A four-state model of the C3–C4 π bond order in phospholide, bounded by hand

Phospholide, C₄H₄P⁻, is the planar ring P–CH–CH–CH–CH, numbered 1 to 5 in that order. The ring atoms lie on a circle in the yz plane, with z pointing from its centre to P1 and numbers increasing from +z towards +y, and outside bonds are radial. Its bonds, and their symmetric copies, are P1–C2 = 1.77, C2–C3 = 1.41, C3–C4 = 1.41 and C–H = 1.09 Å. Take the Coulomb Hamiltonian Ĥ of 6 π electrons (38 more are frozen) in 5 orbitals: π₁² π₂² π₃² of Hartree–Fock (RHF) in cc-pVDZ, and the 2 virtual π combinations closest to the STO-3G space. A is the C3–C4 π bond order, ½(u†v + v†u) summed over spin, for their atomic p_x orbitals u and v. Atomic orbitals are the valence STO-3G functions, projected on the active orbitals and Löwdin-orthogonalized.

Keep only the RHF determinant Φ and the normalized parts π₂² → π₄² of ĤΦ, π₂ → π₅ of AΦ and π₃² → π₄² of ĤΦ. In that order, rounding defines a finite model. With rows separated by semicolons, the energy above Φ's, in 0.01 Eh, is
H = [0, 7, 0, 6; 7, 68, 8, 2; 0, 8, 46, 0; 6, 2, 0, 64],
and A = 0.6194 + 0.01B, with
B = [0, 0, 31, 0; 0, 38, 0, 0; 31, 0, −24, 0; 0, 0, 0, −25].
Enclose ⟨B⟩ in the lowest eigenvector ψ of H, whose eigenvalue is E₀. Bounds are rounded outwards.

The bounds on s² and 2sΔ, and the second proof's energy U, are rounded up before they are used. Widths and the percentage come from the printed numbers.

Without its first row and column, H has Gershgorin discs that start at 68 − 8 − 2 = 58, 46 − 8 = 38 and 64 − 2 = 62. By interlacing, its second eigenvalue is at least β = 38. The discs of B give −55 ≤ B ≤ 38. A trial vector with mean energy U and variance σ² is within an angle of ψ whose sine s obeys s² ≤ σ²/(σ² + (β − U)²). If B has mean b and variance Δ² in it, splitting ψ along and across it gives b − 2sΔ − s²(b + 55) ≤ ⟨B⟩ ≤ b + 2sΔ + s²(38 − b).

Φ itself has U = b = 0, σ² = 7² + 6² = 85 and Δ² = 31² = 961. So s² ≤ 85/(85 + 38²) ≈ 0.0556, 2sΔ ≤ 14.7, and ⟨B⟩ lies in [−18, 17].

First-order perturbation theory gives (1, −7/68, 0/46, −6/64), and 20 times that rounds to v = (20, −2, 0, −2). Then v·v = 408, Hv = (−26, 0, −16, −12) and Bv = (0, −76, 620, 50), so U = −496/408 ≈ −1.21569, σ² = 1076/408 − U² ≈ 1.1594, b = 52/408 ≈ 0.127 and Δ² = 392676/408 − b² ≈ 962.4. So s² ≤ 1.1594/(1.1594 + 39.216²) ≈ 0.000754, 2sΔ ≤ 1.71, and ⟨B⟩ lies in [−1.7, 1.9].

Correcting each entry but the first by its residual over H_ii − U gives (20, −2 + 2.4/69.2, 16/47.2, −2 + 14.4/65.2), and 5 times that rounds to v = (100, −10, 2, −9). Then v·v = 10185, Hv = (−124, 18, 12, 4) and Bv = (62, −380, 3052, 225), so U = −12592/10185 ≈ −1.2363279, σ² = 15860/10185 − U² ≈ 0.028685, b = 14079/10185 ≈ 1.382 and Δ² = 9513573/10185 − b² ≈ 932.2. So s² ≤ 0.028685/(0.028685 + 39.236²) ≈ 1.87×10⁻⁵, 2sΔ ≤ 0.265, and ⟨B⟩ lies in [1.11, 1.65].

A second proof needs no gap. If H + λB − L is positive, its mean in ψ gives λ⟨B⟩ ≥ L − E₀ ≥ L − U, with U = −1.23632 from the last v. Each L is just under the lowest eigenvalue of H + λB, found numerically, at the best of 12 round λ of each sign. For λ = 0.005 and L = −1.23132 that matrix is [1.23132, 7, 0.155, 6; 7, 69.42132, 8, 2; 0.155, 8, 47.11132, 0; 6, 2, 0, 65.10632]. Eliminating from the last row up, exactly but shown rounded, leaves [0.678378, 6.815686, 0.155; 6.815686, 69.359882, 8; 0.155, 8, 47.11132], then [0.677868, 6.789365; 6.789365, 68.001397], and finally 0.677868 − 6.789365²/68.001397 ≈ 8×10⁻⁶. All pivots are positive, so ⟨B⟩ ≥ (−1.23132 + 1.23632)/0.005 = 1.

For λ = −0.005 and L = −1.24344 that matrix is [1.24344, 7, −0.155, 6; 7, 69.05344, 8, 2; −0.155, 8, 47.36344, 0; 6, 2, 0, 65.36844]. Eliminating from the last row up, exactly but shown rounded, leaves [0.692716, 6.816425, −0.155; 6.816425, 68.992248, 8; −0.155, 8, 47.36344], then [0.692208, 6.842606; 6.842606, 67.640995], and finally 0.692208 − 6.842606²/67.640995 ≈ 6×10⁻⁶. All pivots are positive, so ⟨B⟩ ≤ (−1.24344 + 1.23632)/(−0.005) = 1.424.

The second proof's interval is 1.3 times narrower than the first proof's best. Together they put ⟨B⟩ in [1.11, 1.424], and this model's ⟨A⟩ in [0.6305, 0.63364]. Diagonalization (uncertified) gives E₀ = −1.23686, a second eigenvalue of 43.5 against β = 38, and ⟨B⟩ = 1.212, of whose size the width is 26%. With all ¹A₁ states of these orbitals, ⟨A⟩ would be 0.599; the bounds cover neither the truncation nor the rounding.